The 3dσ level of LiHe⁴⁺ at R = 4 bohr

An electron in ℝ³ has H = −½Δ − 3/r_A − 2/r_B in atomic units, with A and B fixed 4 apart. In ξ = (r_A+r_B)/4 and η = (r_B−r_A)/4, 3dσ has axial angular momentum m = 0, no node in ξ and 2 nodes in η. We enclose the 3dσ eigenvalue E.

Bounds are rounded outwards (lower ones down, upper ones up). Gaps and percentages come from the printed numbers, unless stated otherwise.

At R = 0 the level is the 3d state of charge 5, at −25/18. 1sσ, 2pσ and 3dσ never cross, so at large R they end at −9/2 (n = 1 on A), −2 (n = 1 on B) and −9/8 (n = 2 on A), 3dσ with parabolic numbers n₁ = 0, n₂ = 1. The multipole series −9/8 − 2/R − 2/R² − 4/(3R³) estimates −1.771, without proof.

With E = −(1/8)p², 2r_Ar_B(H−E) splits into
X = −∂(ξ²−1)∂ + p²(ξ²−1) − 20ξ on ξ > 1 and Y = −∂(1−η²)∂ + p²(1−η²) − 4η on |η| < 1.
Let α be X's lowest eigenvalue, and β Y's third. Both grow with p, and they cancel at the p of 3dσ. So any p and λ with α ≥ λ ≥ −β prove E ≥ −(1/8)p², and the reverse inequalities prove the reverse.

For a lower bound take p = 3.79 and λ = −14.3, and put ν = 20/2p = 1000/379 and x = 7.58(ξ−1). Expand in Laguerre functions, f = e^(−x/2) Σ cₖLₖ(x). X is the diagonal 15.16(k+1/2) − ν(ν−1) − 20, plus D†D with D = x d/dx + x/2 − 621/379. D†D is a sum of squares that link neighbouring k. Dropping the squares that reach k ≥ 2 can only lower X + 14.3. It leaves a diagonal tail ≥ 27.8 and this form, exact in the proof and rounded here:
−2.443c₀² + 12.72c₁² + (1.639c₀ + c₁)².
Gaussian elimination, here and below on the exact form, gives the pivots 0.241 (c₀), 2.60 (c₁). Each negative one counts an eigenvalue under λ, and with no negative pivot, α ≥ −14.3.

On series Σ (2l+1)uₗPₗ(η) of Legendre polynomials, Y − 14.3 has the form Σ [(2l+1)(l²+l−18.3)uₗ² + 4(l+1)(uₗ−uₗ₊₁)² + 14.3641(l+1)(l+2)(uₗ−uₗ₊₂)²/(2l+3)]. Dropping the squares that reach l ≥ 8 leaves a tail ≥ 53.7 and this symmetric 8×8 band matrix:
l | diagonal | to l+1 | to l+2 | pivot
0 | −4.724 | −4 | −9.576 | −4.72
1 | −19.66 | −8 | −17.24 | −16.3
2 | −7.300 | −12 | −24.62 | 12.1
3 | 33.06 | −16 | −31.92 | 39.2
4 | 115.1 | −20 | −39.17 | 22.9
5 | 251.0 | −24 | −46.41 | 102
6 | 399.3 | −28 | – | 203
7 | 639.9 | – | – | 587
With 2 negative pivots, β ≥ 14.3 and E ≥ −(1/8)(3.79)² ≥ −1.796.

For an upper bound keep every square, but set the coefficients with k ≥ 2 or l ≥ 8 to zero, which can only raise α and β. At p = 3.77, λ = −14.3 and ν = 1000/377, X + 14.3 gives
−2.543c₀² + 12.54c₁² + (1.653c₀ + c₁)² + (0.6525c₁)²,
with pivots 0.187 (c₀), −0.603 (c₁), so α < −14.3. Y − 14.3 gives Σ [(2l+1)(l²+l−18.3)uₗ² + 4(l+1)(uₗ−uₗ₊₁)² + 14.2129(l+1)(l+2)(uₗ−uₗ₊₂)²/(2l+3)]:
l | diagonal | to l+1 | to l+2 | pivot
0 | −4.825 | −4 | −9.475 | −4.82
1 | −19.84 | −8 | −17.06 | −16.5
2 | −7.660 | −12 | −24.36 | 10.9
3 | 32.54 | −16 | −31.58 | 37.3
4 | 114.4 | −20 | −38.76 | 12.1
5 | 250.2 | −24 | −45.92 | −34.5
6 | 451.9 | −28 | – | 1523
7 | 731.6 | – | – | 754
With 3 negative pivots, β < 14.3 and E < −1.776.

Keeping N Laguerre and L Legendre terms, and tuning p, gives these bounds on E. The spreads are the distances between the two bounds on α, and on β, at the true p.
N | L | α spread | β spread | lower | upper | gap/(−E) | time
0 | 0 | – | – | −10.3 | none | – | 6 ms
2 | 4 | 0.006 | 3 | −2.05 | −1.67 | 21% | 7 ms
2 | 6 | 0.006 | 0.5 | −1.842 | −1.779 | 3.5% | 6 ms
2 | 8 | 0.006 | 0.005 | −1.7851 | −1.7836 | 0.084% | 6 ms
3 | 10 | 3×10⁻⁶ | 2×10⁻⁵ | −1.7838004 | −1.7837977 | 0.00015% | 6 ms
4 | 12 | 2×10⁻⁸ | 3×10⁻⁸ | −1.7837978930 | −1.7837978878 | 2.9×10⁻⁷% | 8 ms
The first row, with no squares, solves 2p + 10/p − 100/p² = 18. With long cuts but one whole group of squares omitted, the bound is −6.15 without p²(1−η²) (245% too low), −2.17 without 4(1−η) (22% too low) and −2.04 without D†D (14% too low). The estimate −1.771 was 0.72% too high.

Uncertified, the eigenfunctions of X and Y for 3dσ have ⟨ξ⟩ = 1.167, ⟨ξ²⟩ = 1.389, ⟨η⟩ = 0.307 and ⟨η²⟩ = 0.331. So ⟨1/r_A⟩ = (1/2)(1.167 + 0.307)/(1.389 − 0.331) = 0.697, ⟨1/r_B⟩ = (1/2)(1.167 − 0.307)/(1.389 − 0.331) = 0.406. Their unrounded values give ⟨−½Δ⟩ = 1.12 and, by the virial theorem, dE/dR = 0.17.

Going through the united atom's n = 3 shell, cuts that reach a gap of 0.01% before rounding give:
level | ξ, η nodes | p | N | L | E
3sσ | 2, 0 | 2.5 | 4 | 7 | [−0.79274, −0.79273]
3pσ | 1, 1 | 2.9 | 4 | 7 | [−1.0746, −1.0744]
3pπ | 1, 0 | 2.6 | 4 | 6 | [−0.85732, −0.85726]
3dσ | 0, 2 | 3.8 | 3 | 9 | [−1.7839, −1.7837]
3dπ | 0, 1 | 3.1 | 3 | 7 | [−1.2208, −1.2207]
3dδ | 0, 0 | 2.8 | 3 | 6 | [−0.94759, −0.94757]
This proves 3dσ < 3dπ < 3pσ < 3dδ < 3pπ < 3sσ.